Dicke model of 5 qubits with a direct dipole coupling

N = 5 qubits with Pauli matrices X, Y, Z couple to an untruncated mode through q = a + a† and y = ΣXᵢ/√N. In units of a's quantum,
H = a†a + 0.25ΣZᵢ + 0.3qy − 0.1y².
Enclose the ground energy E over all spin sectors, and ⟨q²⟩.

Bounds are rounded outwards (lower ones down, upper ones up), and product states' energies are rounded up. Gaps come from the printed numbers.

With |A|² = A†A, a†a = |a − a†|²/4 + q²/4 − 1/2, so the commuting coordinates x = (q, y) have the potential xᵀKx/4, with K = [1, 0.6; 0.6, −0.4]. The qubits' splitting is Δ = 0.5. If their total spin were an oscillator (Holstein–Primakoff), the squared frequencies would be the eigenvalues of diag(1, 0.5)(K + diag(0, 0.5)), so z² − 1.05z − 0.13 = 0 and z ≈ −0.112, 1.16. A negative root means that ⟨X⟩ = 0 is unstable at large N, so there is no estimate. A product state with ⟨X⟩ = 0.678, and each mode in its best Gaussian state, gives E ≤ −1.4095. Ritz's method on 486 permutation-symmetric states about ⟨X⟩ = 0 gives E ≤ −1.5071, a gain of C ≈ 0.0976.

From below, subtract |A|²/4 for one operator A on each mode and each qubit, as if the ground state were a Gaussian in x.
For a: A = (a − a†) + 0.96q + 0.53y. Its commutator leaves (0.96 − 1)/2 = −0.02.
For a qubit: A = −icY + 0.9(X − y/√5) + (0.27q + 0.35y)/√5. Its own X has the weight 0.9 + (0.35 − 0.9)/5 = 0.79, so c = 0.5/0.79 ≈ 0.63291 makes the commutator supply 0.25Z. In the sum over the group, Σ(X − y/√N)² = N − y² and its cross terms cancel, so the group costs 5(c² + 0.9²)/4 ≤ 1.5133.
Let W's rows be the linear forms in x that end each A. What is left of K is
K + diag(0, 0.9²) − WᵀW = [0.0055, −0.0033; −0.0033, 0.0066].
That is positive semidefinite, with the nonzero pivots 0.0055, 0.0046, so E ≥ −0.02 − 1.5133 = −1.5333.

With more digits, and with parts of W left out:
restriction | lower bound | gap/C | time
no x in the mode's A (adiabatic) | −1.918 | 4.2 | 9 ms
W diagonal | −1.879 | 3.8 | 9 ms
no q in the qubits' A | −1.547 | 0.41 | 9 ms
no y in the mode's A | −1.746 | 2.4 | 9 ms
no restriction | −1.5237 | 0.17 | 9 ms

Re-optimized squares give H + 0.05q² ≥ −1.4433 and H − 0.05q² ≥ −1.6332. Subtracting E ≤ −1.5071 and dividing shows 1.276 ≤ ⟨q²⟩ ≤ 2.522 in the ground state, where a's vacuum has 1.

With one thing changed, and C taken afresh in each row:
change | product state's ⟨X⟩ | its energy | oscillator estimate | E | gap/C
mode–qubit couplings × 0.25 | 0 | −1.35000 | −1.39923 | [−1.37781, −1.37726] | 0.020
× 0.5 | 0 | −1.3500 | −1.4542 | [−1.3993, −1.3977] | 0.034
× 0.75 | 0.29 | −1.3512 | unstable | [−1.4423, −1.4372] | 0.059
× 1.5 | 0.897 | −1.789 | unstable | [−1.888, −1.830] | 1.4
× 2 | 0.959 | −2.477 | unstable | [−2.552, −2.491] | 4.4
each N × 4 | 0.737 | −5.489 | unstable | [−5.602, −5.532] | 1.6
each N × 20 | 0.75 | −27.267 | unstable | [−27.377, −27.300] | 2.3